Casimir bounds for a Heisenberg magnet in a field on a square

Site i has spin sᵢ and spin vector Sᵢ (ħ = 1). Enclose the lowest eigenvalue E₀ of
  (a) H = S₁·S₂ + S₁·S₄ + S₂·S₃ + S₃·S₄ − 2Σᵢ Sᵢᶻ, with all spins 1
  (b) H = S₁·S₂ + S₁·S₄ + S₂·S₃ + S₃·S₄ − (5/2)Σᵢ Sᵢᶻ, with all spins 3/2

(a) Giving each term its own lowest eigenvalue, E₀ ≥ −16. Larger blocks can do better, and the addition of angular momenta solves some of them.

Two groups of sites whose spins add up to p and q have, at total spin S, a scalar product of at least [S(S+1) − p(p+1) − q(q+1)]/2. When a block's field μ equals one of its allowed values of S, S(S+1)/2 − μS is least there. Allowing single bonds to take shares of the field, write H as the sum of the left sides in
  S₁·S₂ − (S₁ + S₂)ᶻ ≥ (2 − 2·2)/2 − 1 = −2
  S₁·S₄ − (S₁ + S₄)ᶻ ≥ −2
  S₂·S₃ − (S₂ + S₃)ᶻ ≥ −2
  S₃·S₄ − (S₃ + S₄)ᶻ ≥ −2
The shared terms add up: −1 − 1 = −2 for S₁ᶻ, S₂ᶻ, S₄ᶻ, S₃ᶻ. So E₀ ≥ −8. Allowing stars (a site with some of its neighbours) gains nothing.

Allowing bipartite blocks (two groups with every bond between them), write H as the sum of the left sides in
  (S₁ + S₃)·(S₂ + S₄) − 2(S₁ + S₂ + S₃ + S₄)ᶻ ≥ (6 − 2·6)/2 − 4 = −7
Here −1·2 = −2 for S₁ᶻ, S₃ᶻ, S₂ᶻ, S₄ᶻ. So E₀ ≥ −7.

For an upper bound, take the state with
  S₁ + S₃ (spin 2) and S₂ + S₄ (spin 2) coupled to spin 2 up, with scalar product −3 and ⟨S₁ᶻ⟩ = ⟨S₂ᶻ⟩ = ⟨S₃ᶻ⟩ = ⟨S₄ᶻ⟩ = 1/2
In a group of sites at its largest spin p, Sᵢ acts as sᵢ/p times the group's spin, and an inner bond gives sᵢsⱼ. The moments follow from a rule: if spins p and q are coupled to total spin S with Sᶻ = S, the first has the mean z component [S(S+1) + p(p+1) − q(q+1)]/(2S + 2). This gives ⟨H⟩ = −3/4 − 3/4 − 3/4 − 3/4 − 2·2 = −7. The bounds meet, so E₀ = −7.

(b) Term by term, E₀ ≥ −30.

Allowing single bonds to take shares of the field, write H as the sum of the left sides in
  (1/2)[S₁·S₂ − (S₁ + S₂)ᶻ] ≥ (1/2)[(2 − 2·(15/4))/2 − 1] = −15/8
  (1/2)[S₁·S₂ − 2(S₁ + S₂)ᶻ] ≥ (1/2)[(6 − 2·(15/4))/2 − 4] = −19/8
  S₁·S₄ − (S₁ + S₄)ᶻ ≥ (2 − 2·(15/4))/2 − 1 = −15/4
  S₂·S₃ − (S₂ + S₃)ᶻ ≥ −15/4
  (1/2)[S₃·S₄ − (S₃ + S₄)ᶻ] ≥ −15/8
  (1/2)[S₃·S₄ − 2(S₃ + S₄)ᶻ] ≥ −19/8
Here 1/2 + 1/2 = 1 for S₁·S₂, S₃·S₄; −1/2 − (1/2)·2 − 1 = −5/2 for S₁ᶻ, S₂ᶻ; −1 − 1/2 − (1/2)·2 = −5/2 for S₄ᶻ, S₃ᶻ. So E₀ ≥ −16. Allowing stars gains nothing.

Allowing bipartite blocks, write H as the sum of the left sides in
  (1/2)[(S₁ + S₃)·(S₂ + S₄) − 2(S₁ + S₂ + S₃ + S₄)ᶻ] ≥ (1/2)[(6 − 2·12)/2 − 4] = −13/2
  (1/2)[(S₁ + S₃)·(S₂ + S₄) − 3(S₁ + S₂ + S₃ + S₄)ᶻ] ≥ (1/2)[(12 − 2·12)/2 − 9] = −15/2
Here 1/2 + 1/2 = 1 for S₁·S₂, S₁·S₄, S₂·S₃, S₃·S₄; −(1/2)·2 − (1/2)·3 = −5/2 for S₁ᶻ, S₃ᶻ, S₂ᶻ, S₄ᶻ. So E₀ ≥ −14.

For an upper bound, take the state with
  S₂ + S₄ (spin 3) and S₁ + S₃ (spin 3) coupled to spin 2 up, with scalar product −9 and ⟨S₁ᶻ⟩ = ⟨S₂ᶻ⟩ = ⟨S₃ᶻ⟩ = ⟨S₄ᶻ⟩ = 1/2
This gives ⟨H⟩ = −9/4 − 9/4 − 9/4 − 9/4 − (5/2)·2 = −14. The bounds meet, so E₀ = −14.